Squares of differential operators for a position-dependent mass

(a) On the line, with p = −i d/dx, let H = 2px²p + p² + 3x⁴ − x². Enclose E₀, the infimum of ⟨H⟩.
(b) As in (a), with H = 2px²p + p² + 3x⁴ − 2x².
(c) As in (a), with H = 2px²p + p² + 3x⁴ − 4x².

Bounds are rounded outwards (lower ones down, upper ones up). Gaps and percentages come from the rounded numbers as printed.

(a) H is real, so take ψ real. Products are reduced by parts: ∫fψψ′ = −½∫f′ψ².

The squares
  3‖x²ψ − (1/3)ψ‖² = ⟨3x⁴ − 2x² + 1/3⟩
  2‖xψ′‖² = ⟨2px²p⟩
  ‖ψ′ + xψ‖² = ⟨p² + x² − 1⟩
add up to ⟨H − 2/3⟩, so E₀ ≥ 2/3 > 0.666.

Mixing xψ′ into the squares does better:
  3‖x²ψ + (29/36)xψ′ + (7/36)ψ‖² = ⟨(841/432)px²p + 3x⁴ − (73/12)x² − 77/216⟩
  (23/432)‖xψ′ + (13/23)ψ‖² = ⟨(23/432)px²p − 65/4968⟩
  ‖ψ′ + (9/4)xψ‖² = ⟨p² + (81/16)x² − 9/4⟩
  (1/48)‖xψ‖² = ⟨(1/48)x²⟩
These add up to ⟨H − 241/92⟩, so E₀ ≥ 241/92 > 2.619.

The state e^(−x²) has ⟨px²p⟩ = 3/4, ⟨p²⟩ = 1, ⟨x⁴⟩ = 3/16 and ⟨x²⟩ = 1/4, so E₀ ≤ 3/2 + 1 + 9/16 − 1/4 = 45/16 < 2.813.

So 2.619 ≤ E₀ ≤ 2.813, a gap of 11% of the height above the least value of H's Weyl symbol (1.84). Numerically (uncertified) E₀ ≈ 2.7577. On the same scale the lower bounds 0.666 and 2.619 miss it by 114% and 7.5%, and the upper by 3.0%.

(b) The squares
  3‖x²ψ − (1/2)ψ‖² = ⟨3x⁴ − 3x² + 3/4⟩
  2‖xψ′‖² = ⟨2px²p⟩
  ‖ψ′ + xψ‖² = ⟨p² + x² − 1⟩
add up to ⟨H − 1/4⟩, so E₀ ≥ 1/4 = 0.25.

Mixing xψ′ into the squares does better:
  3‖x²ψ + (4/5)xψ′ + (1/5)ψ‖² = ⟨(48/25)px²p + 3x⁴ − 6x² − 9/25⟩
  (2/25)‖xψ′ + (1/4)ψ‖² = ⟨(2/25)px²p − 3/200⟩
  ‖ψ′ + 2xψ‖² = ⟨p² + 4x² − 2⟩
These add up to ⟨H − 19/8⟩, so E₀ ≥ 19/8 = 2.375.

The state e^(−x²) has ⟨px²p⟩ = 3/4, ⟨p²⟩ = 1, ⟨x⁴⟩ = 3/16 and ⟨x²⟩ = 1/4, so E₀ ≤ 3/2 + 1 + 9/16 − 1/2 = 41/16 < 2.563.

So 2.375 ≤ E₀ ≤ 2.563, a gap of 10% of the height above the least value of H's Weyl symbol (1.83). Numerically (uncertified) E₀ ≈ 2.4976. On the same scale the lower bounds 0.250 and 2.375 miss it by 123% and 6.7%, and the upper by 3.6%.

(c) The squares
  3‖x²ψ − (11/15)ψ‖² = ⟨3x⁴ − (22/5)x² + 121/75⟩
  2‖xψ′‖² = ⟨2px²p⟩
  ‖ψ′ + (3/5)xψ‖² = ⟨p² + (9/25)x² − 3/5⟩
  (1/25)‖xψ‖² = ⟨(1/25)x²⟩
add up to ⟨H + 76/75⟩, so E₀ ≥ −76/75 > −1.014.

Mixing xψ′ into the squares does better:
  3‖x²ψ + (4/5)xψ′ + (1/10)ψ‖² = ⟨(48/25)px²p + 3x⁴ − (33/5)x² − 21/100⟩
  (2/25)‖xψ′ + (3/4)ψ‖² = ⟨(2/25)px²p − 3/200⟩
  ‖ψ′ + (8/5)xψ‖² = ⟨p² + (64/25)x² − 8/5⟩
  (1/25)‖xψ‖² = ⟨(1/25)x²⟩
These add up to ⟨H − 73/40⟩, so E₀ ≥ 73/40 = 1.825.

The state e^(−3x²/4) has ⟨px²p⟩ = 3/4, ⟨p²⟩ = 3/4, ⟨x⁴⟩ = 1/3 and ⟨x²⟩ = 1/3, so E₀ ≤ 3/2 + 3/4 + 1 − 4/3 = 23/12 < 1.917.

So 1.825 ≤ E₀ ≤ 1.917, a gap of 4.1% of the height above the least value of H's Weyl symbol (2.23). Numerically (uncertified) E₀ ≈ 1.9012. On the same scale the lower bounds −1.014 and 1.825 miss it by 131% and 3.4%, and the upper by 0.71%.